From density inequalities to an energy bound: In⁹⁺

In⁹⁺ (zirconium-like indium) has 40 electrons and a fixed nucleus, with H = Σᵢ(−½∇ᵢ² − 49/rᵢ) + W (continuum, nonrelativistic, atomic units), where W sums 1/rᵢⱼ over 780 pairs. A state with density ρ has kinetic energy T ≥ K∫ρ^(5/3) with K = 2.235 (Lieb–Thirring, with Frank, Hundertmark, Jex and Nam's constant), and ⟨W⟩ ≥ D(ρ) − C∫ρ^(4/3) with C = 1.68 (Lieb–Oxford), where D is the Hartree energy. Use them to bound In⁹⁺'s lowest energy E.

Bounds are rounded outwards (lower ones down, upper ones up). Gaps and percentages come from the printed numbers.

The Hartree–Fock determinant [Kr] 4d⁴ ⁵D gives E ≤ −5715. It has T = 5716 against K∫ρ^(5/3) = 4210, and a repulsion 148 below its Hartree energy against the allowance C∫ρ^(4/3) = 320 (ρ spherically averaged). So Lieb–Thirring gives away 1506, or 26% of T, and Lieb–Oxford 172.

Without W, Lieb–Thirring gives E ≥ −1.471 × 49² × 40^(1/3) ≥ −12079, where the exact shells give −49²(2/2 + 8/8 + 18/18 + 12/32) ≥ −8104. To keep W, use D(ρ) ≥ ∫Vρ − D(σ), which drops D(ρ − σ) ≥ 0. Here σ is a sum of Gaussians of charges q and radii a, with the potential V = Σq erf(r/a)/r. Then E ≥ 40μ − D(σ) + ∫min[Kρ^(5/3) − Cρ^(4/3) − (49/r − V + μ)ρ], minimized over ρ at each point. With (q, a) = (0.76, 0.0093), (4.3, 0.044), (13.5, 0.14), (21.4, 0.41) and μ = −8.9, E ≥ −9081. That is still 977 below the bare shells.

Instead, apply Lieb–Thirring only to a share ε of T, just to tame the concave term, and keep the rest exact. As f(ρ) = εKρ^(5/3) − Cρ^(4/3) ≥ −C²ρ/(4εK), that costs about εT + 40C²/(4εK) = 5716ε + 12.6/ε, which suggests ε ≈ 0.047. The full bound is best at ε = 0.045, which leaves 40 electrons in h = −0.4775∇² − 49/r + V − C²/(0.18K), a shift of about 7.02. Then (q, a) = (1.3, 0.018), (5.9, 0.076), (17.3, 0.24), (15.4, 0.72) gives D(σ) ≤ 2091.92 (the unrounded sum of self-energies near 37.5, 183, 497, 131 and cross terms near 111, 105, 31.4, 457, 142, 396) and, per electron, the lower bounds 1s² −1028.63, 2s² −159.58, 2p⁶ −149.36, 3s² −39.79, 3p⁶ −35.72, 3d¹⁰ −28.21, 4s² −16.21, 4p⁶ −14.85, 4d⁴ −12.57, so E ≥ −4020.38 − 2091.92 ≥ −6113.

A better line under f is a tangent to its convex envelope g, taken at the local value of σ: f(ρ) ≥ g(σ) + g′(σ)(ρ − σ). For ε = 0.065, g = f above ρ = (C/(2εK))³ = 193, where the determinant has about 9.8 electrons. Now h = −0.4675∇² − 49/r + V + g′(σ), with (q, a) = (0.17, 0.0092), (1.2, 0.021), (6, 0.078), (17.5, 0.24), (15.2, 0.72). The tables give its terms at a few radii (adding V's parts as rounded), and then its filled levels beside the unscreened ones.

r | σ | V | g′(σ)
0.02 | 12100 | 8 + 49 + 85 + 82 + 24 = 248 | 76.2
0.05 | 1810 | 3 + 24 + 76 + 81 + 24 = 208 | 8.66
0.1 | 637 | 2 + 12 + 56 + 78 + 24 = 172 | −1.35
0.2 | 123 | 0.8 + 6.0 + 30.0 + 66.6 + 23.2 = 126.6 | −4.86
0.5 | 7.48 | 0.3 + 2.4 + 12.0 + 34.9 + 20.5 = 70.1 | −4.86
1 | 1.06 | 0.2 + 1.2 + 6.0 + 17.5 + 14.4 = 39.3 | −4.86
2 | 0.00326 | 0.09 + 0.60 + 3.00 + 8.75 + 7.60 = 20.04 | −4.86

subshell | electrons | −49²/(1.87n²) | determinant's orbital energy | level ≥
1s | 2 | −1284 | −1004 | −979.70
2s | 2 | −321 | −156 | −153.59
2p | 6 | −321 | −146 | −144.96
3s | 2 | −143 | −35.8 | −36.98
3p | 6 | −143 | −31.6 | −33.29
3d | 10 | −143 | −23.8 | −26.29
4s | 2 | −80.2 | −10.6 | −13.88
4p | 6 | −80.2 | −9.02 | −12.61
4d | 4 | −80.2 | −6.66 | −10.41

With D(σ) ≤ 2127.12 (the unrounded sum of self-energies near 1.25, 27.4, 184, 509, 128 and cross terms near 10.0, 14.7, 14.0, 4.05, 101, 98.4, 28.6, 469, 142, 395) and ∫[σg′(σ) − g(σ)] ≤ 98.45, E ≥ −3818.00 − 2127.12 − 98.45 ≥ −6044. Other shares, with σ refitted, give:

ε | constant shift: E ≥ | tangent: E ≥ | gain
0.02 | −6315 | −6311 | 4
0.03 | −6163 | −6146 | 17
0.1 | −6315 | −6071 | 244
0.3 | −7998 | −6408 | 1590

Evaluating each step in the determinant splits the gap (uncertified):

step | constant, ε = 0.045 | tangent, ε = 0.065
Lieb–Oxford | 172.0 | 172.0
Lieb–Thirring on εT | 67.8 | 97.9
replacing f by a line | 149.9 | 53.0
D(ρ − σ) | 0.5 | 0.8
the rest (orbital relaxation, mesh and rounding) | 7.8 | 5.3

The pointwise, constant and tangent bounds miss the determinant by 59%, 7.0% and 5.8% of its energy. In the last, Lieb–Oxford causes 52% of the gap. The bound −6044 closes 86% of the bare shells' gap. Onsager's smearing, which needs no share of T, gives the best bound, E ≥ −5855. The pointwise, constant and tangent bounds took 0.4, 0.9 and 5 seconds, but the constant one started from the σ of Onsager's bound, which took 4.